Order of two Bloch levels at T in an orthorhombic lattice with space group Pnma

A particle in the infinite continuum has H = −∇² + V, with

V = −1.5 C₁ + 1.5 C₂ − 2 C₃
C₁ = sin y sin z
C₂ = sin x sin y cos z
C₃ = cos x cos 2y cos z

The coordinates are the phases bᵢ·r of the cell's reciprocal basis, so ∇² = ∂x² + 0.75∂y² + 1.25∂z², with energies in units of ħ²b₁²/2m. Reciprocal vectors G = (h, j, l) have integer entries, and |G|² = h² + 0.75j² + 1.25l².

At Bloch vector k = (0, 1/2, 1/2), sector A is odd under (x, y, z) → (−x + π, y + π, z + π) and (−x, −y, −z). Sector B is even under (−x, −y, −z), and odd under (−x + π, y + π, z + π). Bound their lowest levels, E_A and E_B, and Δ = E_B − E_A.

Bounds are rounded outwards (lower ones down, upper ones up). Percentages, and bounds on Δ for this V, come from the printed numbers.

Term by term V ≥ −(1.5×1 + 1.5×1 + 2×1) = −5, and subdividing the cell proves V ≥ v = −2.92.

Sector A has symmetrized waves of kinetic energy 0.5, 1.5, 1.5, …, of which 20 are needed.

function | kinetic energy t | mean square
f₁ = sin(y/2 + z/2) | 0.5 | 1/2
f₂ = sin x cos(y/2 + z/2) | 1.5 | 1/4
f₃ = cos x sin(y/2 − z/2) | 1.5 | 1/4
f₄ = sin(3y/2 − z/2) | 2 | 1/2
f₅ = cos x sin(3y/2 + z/2) | 3 | 1/4
f₆ = sin x cos(3y/2 − z/2) | 3 | 1/4
f₇ = sin(y/2 − 3z/2) | 3 | 1/2
f₈ = cos x sin(y/2 + 3z/2) | 4 | 1/4
f₉ = sin x cos(y/2 − 3z/2) | 4 | 1/4
f₁₀ = sin(3y/2 + 3z/2) | 4.5 | 1/2
f₁₁ = sin(5y/2 + z/2) | 5 | 1/2
f₁₂ = sin x cos(3y/2 + 3z/2) | 5.5 | 1/4
f₁₃ = cos x sin(3y/2 − 3z/2) | 5.5 | 1/4
f₁₄ = sin x cos(5y/2 + z/2) | 6 | 1/4
f₁₅ = cos x sin(5y/2 − z/2) | 6 | 1/4
f₁₆ = sin(5y/2 − 3z/2) | 7.5 | 1/2
f₁₇ = cos x sin(5y/2 + 3z/2) | 8.5 | 1/4
f₁₈ = sin x cos(5y/2 − 3z/2) | 8.5 | 1/4
f₁₉ = cos x sin(7y/2 + z/2) | 10.5 | 1/4
f₂₀ = cos x sin(7y/2 − 3z/2) | 13 | 1/4

C₁f₁ = (1/4) f₁ + (1/4) f₄ − (1/4) f₇ − (1/4) f₁₀
C₂f₁ = (1/4) f₂ − (1/4) f₆ + (1/4) f₉ − (1/4) f₁₂
C₃f₁ = −(1/4) f₅ − (1/4) f₁₃ + (1/4) f₁₅ + (1/4) f₁₇
Vf₁ = −0.375 f₁ + 0.375 f₂ − 0.375 f₄ + 0.5 f₅ − 0.375 f₆ + 0.375 f₇ + 0.375 f₉ + 0.375 f₁₀ − 0.375 f₁₂ + 0.5 f₁₃ − 0.5 f₁₅ − 0.5 f₁₇
C₁f₄ = (1/4) f₁ − (1/4) f₇ − (1/4) f₁₁ + (1/4) f₁₆
C₂f₄ = (1/4) f₂ + (1/4) f₉ − (1/4) f₁₄ − (1/4) f₁₈
C₃f₄ = −(1/4) f₃ − (1/4) f₈ + (1/4) f₁₉ + (1/4) f₂₀
Vf₄ = −0.375 f₁ + 0.375 f₂ + 0.5 f₃ + 0.375 f₇ + 0.5 f₈ + 0.375 f₉ + 0.375 f₁₁ − 0.375 f₁₄ − 0.375 f₁₆ − 0.375 f₁₈ − 0.5 f₁₉ − 0.5 f₂₀

So f₁ has energy θ = 0.5 − 0.375 = 0.125, and squared couplings (after normalization) w₂ = 0.375²/2 = 0.0703125, w₄ = 0.375² = 0.140625, w₅ = 0.5²/2 = 0.125, w₆ = 0.375²/2 = 0.0703125, w₇ = 0.375² = 0.140625, w₉ = 0.375²/2 = 0.0703125, w₁₀ = 0.375² = 0.140625, w₁₂ = 0.375²/2 = 0.0703125, w₁₃ = 0.5²/2 = 0.125, w₁₅ = 0.5²/2 = 0.125 and w₁₇ = 0.5²/2 = 0.125. Orthogonal to f₁ and f₄, H ≥ t + v ≥ 1.5 − 2.92 = −1.42. So E = −1.54 is a lower bound if the Schur complement of H − E on f₁ and f₄ is nonnegative. Each other function lowers that by at most the product of its couplings over t + v − E, which leaves 1/2 × [[a, b], [b, c]], with
a = 1.665 − 0.0703125/0.12 − 0.3359375/1.62 − 0.0703125/2.62 − 0.140625/3.12 − 0.1953125/4.12 − 0.125/4.62 − 0.125/7.12 ≥ 0.707
c = 3.54 − 0.1953125/0.12 − 0.140625/1.62 − 0.1953125/2.62 − 0.140625/3.62 − 0.0703125/4.62 − 0.140625/6.12 − 0.0703125/7.12 − 0.125/9.12 − 0.125/11.62 ≥ 1.639
|b| = |−0.375 − 0.0703125/0.12 − 0.140625/1.62 − 0.0703125/2.62| ≤ 1.075
As a > 0 and ac ≥ b², E_A ≥ −1.54. From above, f₁ + u f₄ has energy (0.125 − 0.75 u + 2 u²)/(1 + u²), and u = 0.19 gives E_A ≤ 0.06.

Sector B starts at t = 0.5, 1.5, 1.5, …, of which 20 are needed.

function | t | mean square
g₁ = cos(y/2 + z/2) | 0.5 | 1/2
g₂ = sin x sin(y/2 + z/2) | 1.5 | 1/4
g₃ = cos x cos(y/2 − z/2) | 1.5 | 1/4
g₄ = cos(3y/2 − z/2) | 2 | 1/2
g₅ = cos x cos(3y/2 + z/2) | 3 | 1/4
g₆ = sin x sin(3y/2 − z/2) | 3 | 1/4
g₇ = cos(y/2 − 3z/2) | 3 | 1/2
g₈ = cos x cos(y/2 + 3z/2) | 4 | 1/4
g₉ = sin x sin(y/2 − 3z/2) | 4 | 1/4
g₁₀ = cos(3y/2 + 3z/2) | 4.5 | 1/2
g₁₁ = cos(5y/2 + z/2) | 5 | 1/2
g₁₂ = sin x sin(3y/2 + 3z/2) | 5.5 | 1/4
g₁₃ = cos x cos(3y/2 − 3z/2) | 5.5 | 1/4
g₁₄ = sin x sin(5y/2 + z/2) | 6 | 1/4
g₁₅ = cos x cos(5y/2 − z/2) | 6 | 1/4
g₁₆ = cos(5y/2 − 3z/2) | 7.5 | 1/2
g₁₇ = cos x cos(5y/2 + 3z/2) | 8.5 | 1/4
g₁₈ = sin x sin(5y/2 − 3z/2) | 8.5 | 1/4
g₁₉ = cos x cos(7y/2 + z/2) | 10.5 | 1/4
g₂₀ = cos x cos(7y/2 − 3z/2) | 13 | 1/4

C₁g₁ = −(1/4) g₁ + (1/4) g₄ + (1/4) g₇ − (1/4) g₁₀
C₂g₁ = (1/4) g₂ + (1/4) g₆ + (1/4) g₉ + (1/4) g₁₂
C₃g₁ = (1/4) g₅ + (1/4) g₁₃ + (1/4) g₁₅ + (1/4) g₁₇
Vg₁ = 0.375 g₁ + 0.375 g₂ − 0.375 g₄ − 0.5 g₅ + 0.375 g₆ − 0.375 g₇ + 0.375 g₉ + 0.375 g₁₀ + 0.375 g₁₂ − 0.5 g₁₃ − 0.5 g₁₅ − 0.5 g₁₇
C₁g₄ = (1/4) g₁ − (1/4) g₇ − (1/4) g₁₁ + (1/4) g₁₆
C₂g₄ = −(1/4) g₂ − (1/4) g₉ + (1/4) g₁₄ + (1/4) g₁₈
C₃g₄ = (1/4) g₃ + (1/4) g₈ + (1/4) g₁₉ + (1/4) g₂₀
Vg₄ = −0.375 g₁ − 0.375 g₂ − 0.5 g₃ + 0.375 g₇ − 0.5 g₈ − 0.375 g₉ + 0.375 g₁₁ + 0.375 g₁₄ − 0.375 g₁₆ + 0.375 g₁₈ − 0.5 g₁₉ − 0.5 g₂₀

Here θ = 0.5 + 0.375 = 0.875, and w₂ = 0.375²/2 = 0.0703125, w₄ = 0.375² = 0.140625, w₅ = 0.5²/2 = 0.125, w₆ = 0.375²/2 = 0.0703125, w₇ = 0.375² = 0.140625, w₉ = 0.375²/2 = 0.0703125, w₁₀ = 0.375² = 0.140625, w₁₂ = 0.375²/2 = 0.0703125, w₁₃ = 0.5²/2 = 0.125, w₁₅ = 0.5²/2 = 0.125 and w₁₇ = 0.5²/2 = 0.125. Keeping g₁ and g₄, with E = −1.5 below 1.5 − 2.92:
a = 2.375 − 0.0703125/0.08 − 0.3359375/1.58 − 0.0703125/2.58 − 0.140625/3.08 − 0.1953125/4.08 − 0.125/4.58 − 0.125/7.08 ≥ 1.117
c = 3.5 − 0.1953125/0.08 − 0.140625/1.58 − 0.1953125/2.58 − 0.140625/3.58 − 0.0703125/4.58 − 0.140625/6.08 − 0.0703125/7.08 − 0.125/9.08 − 0.125/11.58 ≥ 0.781
|b| = |−0.375 + 0.0703125/0.08 + 0.140625/1.58 + 0.0703125/2.58| ≤ 0.621
As a > 0 and ac ≥ b², E_B ≥ −1.5. From above, g₁ + u g₄ has energy (0.875 − 0.75 u + 2 u²)/(1 + u²), and u = 0.3 gives E_B ≤ 0.77.

So far −1.56 ≤ Δ ≤ 2.31, which leaves the order open. Now let P project on a sector's n functions of least kinetic energy, listed above or not. Ritz's upper bound ignores the rest. Schur's lower bound keeps the couplings to them, but lowers V to −2.92 among them. Aronszajn's lowers W = V + 2.92 ≥ 0 to WP(PWP)⁻¹PW, and also bounds the second level, which Temple's inequality needs.

sector | n | Ritz (upper) | Schur | Aronszajn | Temple | (upper − best lower)/splitting | time
A | 1 | 0.13 | −1.50 | −1.45 | no bound | 280% | 5 ms
A | 3 | 0.09 | −1.17 | −1.03 | no bound | 199% | 5 ms
A | 7 | −0.09 | −0.39 | −0.35 | −0.98 | 46% | 5 ms
A | 19 | −0.207 | −0.242 | −0.240 | −0.359 | 5.9% | 7 ms
A | 43 | −0.2292 | −0.2320 | −0.2319 | −0.2506 | 0.48% | 12 ms
A | 98 | −0.231368 | −0.231452 | −0.231451 | −0.232505 | 0.015% | 34 ms
A | 229 | −0.23144149 | −0.23144169 | −0.23144169 | −0.23144624 | 3.5×10⁻⁵% | 0.1 s
B | 1 | 0.88 | −1.47 | −1.44 | no bound | 411% | 4 ms
B | 3 | 0.71 | −1.10 | −0.97 | no bound | 298% | 4 ms
B | 7 | 0.48 | 0.12 | 0.18 | −11.93 | 53% | 5 ms
B | 19 | 0.362 | 0.319 | 0.321 | −0.384 | 7.3% | 6 ms
B | 43 | 0.3359 | 0.3317 | 0.3319 | 0.2198 | 0.71% | 12 ms
B | 98 | 0.332670 | 0.332592 | 0.332593 | 0.328606 | 0.014% | 34 ms
B | 229 | 0.33260193 | 0.33260165 | 0.33260166 | 0.33257692 | 4.8×10⁻⁵% | 0.1 s

Hence 0.56404315 ≤ Δ ≤ 0.56404362, and A is lower. Among all the levels at this k (uncertified), E_A is shared by bands 1 and 2 and E_B is shared by bands 3 and 4.

First-order perturbation theory gives Δ = 0.75. Second order gives 0.125 − 0.0703125/1 − 0.140625/1.5 − 0.3359375/2.5 − 0.0703125/3.5 − 0.140625/4 − 0.1953125/5 − 0.125/5.5 − 0.125/8 ≈ −0.306 for A, which is provably too low, by about 13% of |Δ|. For B it gives 0.875 − 0.0703125/1 − 0.140625/1.5 − 0.3359375/2.5 − 0.0703125/3.5 − 0.140625/4 − 0.1953125/5 − 0.125/5.5 − 0.125/8 ≈ 0.444, which is provably too high, by about 20% of |Δ|.

With λV in place of V, second order predicts Δ ≈ 0.75 λ.

λ | predicted | certified Δ
−1 | −0.750 | [−0.565, −0.564]
0.25 | 0.188 | [0.184, 0.185]
0.5 | 0.375 | [0.353, 0.354]
1 | 0.750 | [0.564, 0.565]
2 | 1.50 | [0.472, 0.473]
4 | 3.00 | [0.199, 0.201]